The mixture A₁₀B₂ in a one-dimensional trap, with Gaussian forces

Ten bosons A of mass 4 and two bosons B of mass 1 move in ℝ, each with p²/2m + ½mx² (ħ = ω = 1). A pair at distance r has V = −0.2 exp(−r²) for AA, V = 0.4 exp(−r²) for AB and V = 0.4 exp(−r²) for BB. E is the ground-state energy.

Bounds, including those on the pairs' levels, are rounded outwards (lower ones down, upper ones up). The gap and its percentage come from the printed numbers.

The total mass is 40 + 2 = 42. Post's identity makes H − 1/2 a sum of pair terms ½wp² + ½kr² + V, with k = mm′/42 and w = (m + m′)²/(42mm′). Bazley's projection certifies their levels.
pair | number | k | w | √(wk) | first order | level ≥
AA | 45 | 8/21 | 2/21 | 0.19048 | 0.0952 − 0.1633 | −0.0716
AB | 20 | 2/21 | 25/168 | 0.1190 | 0.0595 + 0.2667 | 0.2488
BB | 1 | 1/42 | 2/21 | 0.04762 | 0.0238 + 0.2309 | 0.1110
So E ≥ 0.5 − 45 × 0.0716 + 20 × 0.2488 + 0.1110 = 2.3650.

The internal kinetic energy of A₁₀ and B₂ can be reshared, since any normalized mix of pᵢ − P/N, pⱼ − P′/N′ and two species' relative momentum is conjugate to r, with P and P′ their total momenta. A share s from N bosons of total mass M gives like pairs w = 4s/M, and n unlike pairs √w = Σ√(s(N − 1)²/Mn) + √((M + M′)²/42MM′n). A gives 0.963 (was 20/21) to AA and 0.037 (was 1/21) to AB; B gives 0.892 (was 20/21) to AB and 0.108 (was 1/21) to BB (0.24 s to optimize).
pair | w, rounded down | √(wk) | first order | level ≥
AA | 0.963 × 1/10 ≥ 0.096300 | 0.1915 | 0.0958 − 0.1631 | −0.0709
AB | [√(0.037 × 81/800) + √(0.892 × 1/40) + √(21/800)]² ≥ 0.13879 | 0.1150 | 0.0575 + 0.2692 | 0.2466
BB | 0.108 × 2 ≥ 0.21600 | 0.07171 | 0.0359 + 0.1997 | 0.1344
Now E ≥ 0.5 − 45 × 0.0709 + 20 × 0.2466 + 0.1344 = 2.3759.

From above take exp(−½Σar²), with a = 0.49 for AA, 0.032 for AB and −0.016 for BB. A pair has ⟨r²⟩ = (1/2)R and ⟨exp(−r²)⟩ = (1 + R)^(−1/2), where R is its resistance in a network of conductances a. Modes within A have stiffness 10 × 0.49 + 2 × 0.032 = 4.964 and within B have stiffness 10 × 0.032 − 2 × 0.016 = 0.288. Energies are rounded up.
pair | R | (1/4)a(1/m + 1/m′) | (1/4)kR | ⟨V⟩ | all such pairs
AA | 2/4.964 ≈ 0.4029 | 0.0613 | 0.0384 | −0.1688 | −3.1095
AB | (9/10)/4.964 + (1/2)/0.288 + 1/0.6400 ≈ 3.480 | 0.0100 | 0.0829 | 0.1890 | 5.6380
BB | 2/0.288 ≈ 6.944 | −0.0080 | 0.0414 | 0.1420 | 0.1754
With the centre of mass, E ≤ 3.2039.

So 2.3759 ≤ E ≤ 3.2039. The gap 0.8280 is 7.2% of the trial state's Σ|⟨V⟩| = 11.5, and resharing gained little. Gaussians of the unrounded widths overshoot the reshared levels by totals of 0.0114 for AA, 0.7054 for AB and 0.0568 for BB, leaving 0.0544 for the trial state's extra kinetic energy and rounding. Attraction wins, as E is below the free 6. Without the trap this state has internal energy −0.723 or less, so some of the atoms bind by themselves.

Changing only AB gives:
V for AB | A's share to AB | Post | reshared | upper
−0.4 exp(−r²) | 0.13 | −7.437 | −7.366 | −7.130
0.2 exp(−r²) | 0.012 | 0.909 | 0.961 | 1.158
0.8 exp(−r²) | 0.097 | 3.627 | 3.658 | 6.590